Frustrating spins 3/2 on a closed ladder of 3 rungs with crossed diagonals

All 6 sites have spin s = 3/2. H = Σ J Sᵢ·Sⱼ over 15 bonds:
J = 3 on 1–2, 1–3
J = 1 on 1–4, 1–5, 1–6
J = x on 2–3, 2–4, 2–5, 2–6, 3–4, 3–5, 3–6, 4–5, 4–6, 5–6
As x rises from 0, bound the first point x* at which the ground state's total spin changes.

Bounds are rounded outwards (lower ones down, upper ones up), and the intercepts and slopes of the states' lines are rounded up. Percentages come from the printed bounds.

Write H = A + xB. For x ≤ 0, Lieb–Mattis applies to the sublattices {1} and {2…6}, of spins 3/2 and 5×3/2 = 15/2, so S = 6. Let E be the lowest energy with S = 6, and F that of the other 9 sectors. Certified diagonalization (<0.1 s) gives, at x = 0:
S | multiplets | energy ≥ | slope ⟨B⟩ ≤
2 | 120 | −18.570 | −1.606
3 | 120 | −19.773 | 2.751
4 | 96 | −21.038 | 8.165
5 | 64 | −22.346 | 14.611
6 | 35 | −23.686 | 22.078
7 | 15 | −11.470 | 21.888
8 | 5 | 3.113 | 22.025
9 | 1 | 20.249 | 22.501
The 2 sectors left out have energy ≥ −17.251.

Split B into solvable pieces, with S(…) summing spins:
  0.5 S(2…6)² ≥ 0.5×(1/2)×(3/2) = 0.375
Subtract the squares' s(s+1) terms, 2.5×3.75 = 9.375. So B ≥ 0.375 − 9.375 = −9. By Weyl, F ≥ −22.346 − 9x while E's state at x = 0 gives E ≤ −23.685 + 22.078x, so x* ≥ 1.339/31.078 ≥ 0.0430.

E and F are concave, so they lie above their chords and below their states' lines ⟨A⟩ + x⟨B⟩. The spin holds while one of E's lines is under F's chords, and has changed once one of F's lines is under E's chords. A coarse scan first finds the spin changed at x = 0.5, so start there.
x = 0.5: E ≥ −12.737 with line −23.555 + 21.64x, and F ≥ −19.751 (S = 1) with line −17.249 − 4.999x.
  −23.685 + 22.078x minus F's chord is −1.339 at 0 and 7.105 at 0.5, so x* ≥ 0.5×1.339/8.444 ≥ 0.079.
  S = 5's line from x = 0, −22.345 + 14.611x, minus E's chord is 1.341 at 0 and −2.3025 at 0.5, so x* ≤ 0.5×1.341/3.6435 ≤ 0.19.
x = 0.15: E ≥ −20.38 with line −23.678 + 21.991x, and F ≥ −20.16 (S = 5) with line −22.339 + 14.536x.
  [0, 0.15] is safe: at worst, at 0.15, −20.379 < −20.160.
  −23.678 + 21.991x minus F's chord is −0.21935 at 0.15 and 7.0685 at 0.5, so x* ≥ 0.15 + 0.35×0.21935/7.28785 ≥ 0.160.
  −22.339 + 14.536x minus E's chord is 0.2214 at 0.15 and −2.334 at 0.5, so x* ≤ 0.15 + 0.35×0.2214/2.5554 ≤ 0.181.
x = 0.19: E ≥ −19.5008 with line −23.6737 + 21.963x, and F ≥ −19.5783 (S = 5) with line −22.3354 + 14.5117x.
  −23.6737 + 21.963x minus F's chord is −0.21925 at 0.15 and 0.07757 at 0.19, so x* ≥ 0.15 + 0.04×0.21925/0.29682 ≥ 0.1795.
  −22.3354 + 14.5117x minus E's chord is 0.221355 at 0.15 and −0.077377 at 0.19, so x* ≤ 0.15 + 0.04×0.221355/0.298732 ≤ 0.1797.

So 0.1795 ≤ x* ≤ 0.1797. The width is 0.11% of the lower end, and Weyl's bound reached 24% of that end. To first order in x, S = 5 would cross at (−22.346 + 23.686)/(22.078 − 14.611) ≈ 0.179. Classical spins start to cant near 0.200. Further diagonalization finds a ground state with S = 5 at x = 0.18; S = 1 at x = 0.5; S = 0 at x = 1, 1.5 and 2; S = 0 or 1 (tied to rounding) at x = 3; S = 1 at x = 5 and 10.